A donor in a parabolic wire

The confinement has ω_x = 0.25 and ω_y = 2. In effective atomic units and without spin, H = ½p² + 0.03125x² + 2y² − 1/r. Enclose E, the lowest level with odd parity under x → −x, odd parity under y → −y and even parity under z → −z, in the 3D continuum.

Bounds, including intermediate ones, are rounded outwards (lower ones down, upper ones up). Gaps and percentages come from the printed numbers.

Expanded, H = H₀ − 1/r with H₀ = ½p² + 0.03125x² + 2y². Its normal modes have Ω = 0.25 along x, with one quantum of 0.25 for the odd parity; Ω = 2 along y, with one quantum of 2 for the odd parity, and motion along z is free. So its spectrum in the sector starts at E₀ = 3.375.

Dropping the harmonic terms leaves the Coulomb level n = 3, so E ≥ −1/18. Giving 0.085p² to the attraction puts its level n = 3 at −(1/18)/0.17. Then H₀ − 0.085p² starts at 3.375·√0.83 ≥ 3.0747. Together, E ≥ 2.7479. From above, the trial function r² e^(−λr) with nℓ, abs(m) = 3d, 2 has ⟨H⟩ = 0.5λ² − (1/3)λ + 12.1875/λ², and λ = 2.3 gives E ≤ 4.1823.

To prove E ≥ ε, show that H − ε has no negative eigenvalue. For a share t of the kinetic energy, write H − ε = [t(p² + λ²)/2 − 1/r] + W. The bracket is diagonal in the Sturmians, which are Coulomb functions with the common exponent λ and ⟨1/r⟩ = 1. Its entries are tλn − 1, with n = radial nodes + ℓ + 1, so only the first few are negative. If W ≥ 0, then W ≥ WP(PWP)⁻¹PW for any projector P (Aronszajn), and with P on a few Sturmians that leaves a finite matrix. For one function φ, with w = ⟨s, Wφ⟩ on each Sturmian s, the determinant changes sign, so that one negative eigenvalue is lifted, if ⟨φ, Wφ⟩ + Σw²/(tλn − 1) < 0. Sturmians left out of a table have w = 0.

Take t = 0.11, λ = 2.5 and ε = 2.83. Then H₀ − 0.055p² starts at 3.375·√0.89 ≥ 3.1839. That is at least ε + tλ²/2 = 3.17375, so W ≥ 0. For the single Sturmian φ with nℓ, abs(m) = 3d, 2,
  Wφ = [6.675/r − 5.955 + 0.03125x² + 2y²]φ.
The table has each operator's element between s and φ at λ = 1. By scaling, w is their sum with the weights −5.955/2.5 = −2.382, 0.03125/2.5³ = 0.002 and 2/2.5³ = 0.128, plus 6.675 for s = φ.
s (nℓ, abs(m)) | overlap | x² | y² | w | tλn − 1 | w²/(tλn − 1)
3d, 2 | 3 | 18 | 18 | 1.869 | −0.175 | −19.96
4d, 2 | −√6/2 | −9√6 | −9√6 | 0.05144 | 0.1 | 0.02646
5d, 2 | 0 | 18√21/7 | 18√21/7 | 1.532 | 0.375 | 6.259
5g, 4 | 0 | 15 | −15 | −1.890 | 0.375 | 9.526
5g, 2 | 0 | −15√7/7 | −15√7/7 | −0.7370 | 0.375 | 1.448
6d, 2 | 0 | −9√14/14 | −9√14/14 | −0.3127 | 0.65 | 0.1504
6g, 4 | 0 | −3√10/2 | 3√10/2 | 0.5977 | 0.65 | 0.5496
6g, 2 | 0 | 3√70/14 | 3√70/14 | 0.2331 | 0.65 | 0.08359
The last column and ⟨φ, Wφ⟩ = 1.869 add up to −0.048 < 0. That lifts the bracket's only negative entry, so E ≥ 2.83.

Now P takes all Sturmians with n ≤ N. The upper bound is Rayleigh–Ritz's in the same shells, with its own λ, and both are checked in interval arithmetic.
N | functions | λ | t | lower | upper | gap/binding | seconds, given λ
3 | 1 | 2.6 | 0.104 | 2.84 | 4.2 | 3.7 | 0.01
4 | 2 | 2.1 | 0.13 | 2.86 | 3.99 | 3.1 | 0.01
5 | 5 | 2.8 | 0.083 | 2.90 | 3.42 | 1.4 | 0.01
7 | 14 | 2.8 | 0.077 | 2.930 | 3.18 | 0.68 | 0.01
9 | 30 | 2.5 | 0.085 | 2.957 | 3.084 | 0.34 | 0.01
12 | 70 | 3 | 0.063 | 2.983 | 3.037 | 0.15 | 0.02
16 | 168 | 4 | 0.039 | 2.996 | 3.0118 | 0.043 | 0.07
22 | 440 | 4 | 0.038 | 3.0040 | 3.0064 | 0.0065 | 0.5
The binding energy obeys 0.3686 ≤ E₀ − E ≤ 0.3710, and relative gaps use its lower end. The earlier lower bounds fall short of the best upper one by 831% (free atom), 70% (shared kinetic energy) and 48% (one-function projection).

Keeping only the lowest angular momenta, at N = 16 and the same λ, with t searched afresh:
max ℓ | its weight in ψ at N = 22 (uncertified) | lower | upper
2 | 0.5045 | 2.82 | 3.92
4 | 0.2999 | 2.908 | 3.36
6 | 0.1253 | 2.947 | 3.16
8 | 0.0462 | 2.972 | 3.073
10 | 0.0161 | 2.982 | 3.036

The best Ritz function's moments (uncertified), with the first trial's in brackets, are ⟨1/r⟩ ≈ 0.451 (0.767), ⟨x²⟩ ≈ 4.31 (1.13), ⟨y²⟩ ≈ 0.741 (1.13) and ⟨z²⟩ ≈ 2.37 (0.378).

Other levels, bounded the same way:
sector | level | lower | upper | level − E ≥ | ≤
even in x, even in y, even in z | 1 | 0.17044 | 0.17045 | −2.83596 | −2.83355
even in x, even in y, odd in z | 1 | 0.8509 | 0.8590 | −2.1555 | −2.1450
odd in x, even in y, even in z | 1 | 0.9637 | 0.9648 | −2.0427 | −2.0392

Varying a factor on the confining frequencies:
factor | E₀ | binding at least | at most
0.3 | 1.0125 | 0.23303 | 0.23323
0.7 | 2.3625 | 0.3208 | 0.3230
1 | 3.375 | 0.3686 | 0.3710
1.4 | 4.725 | 0.4188 | 0.4281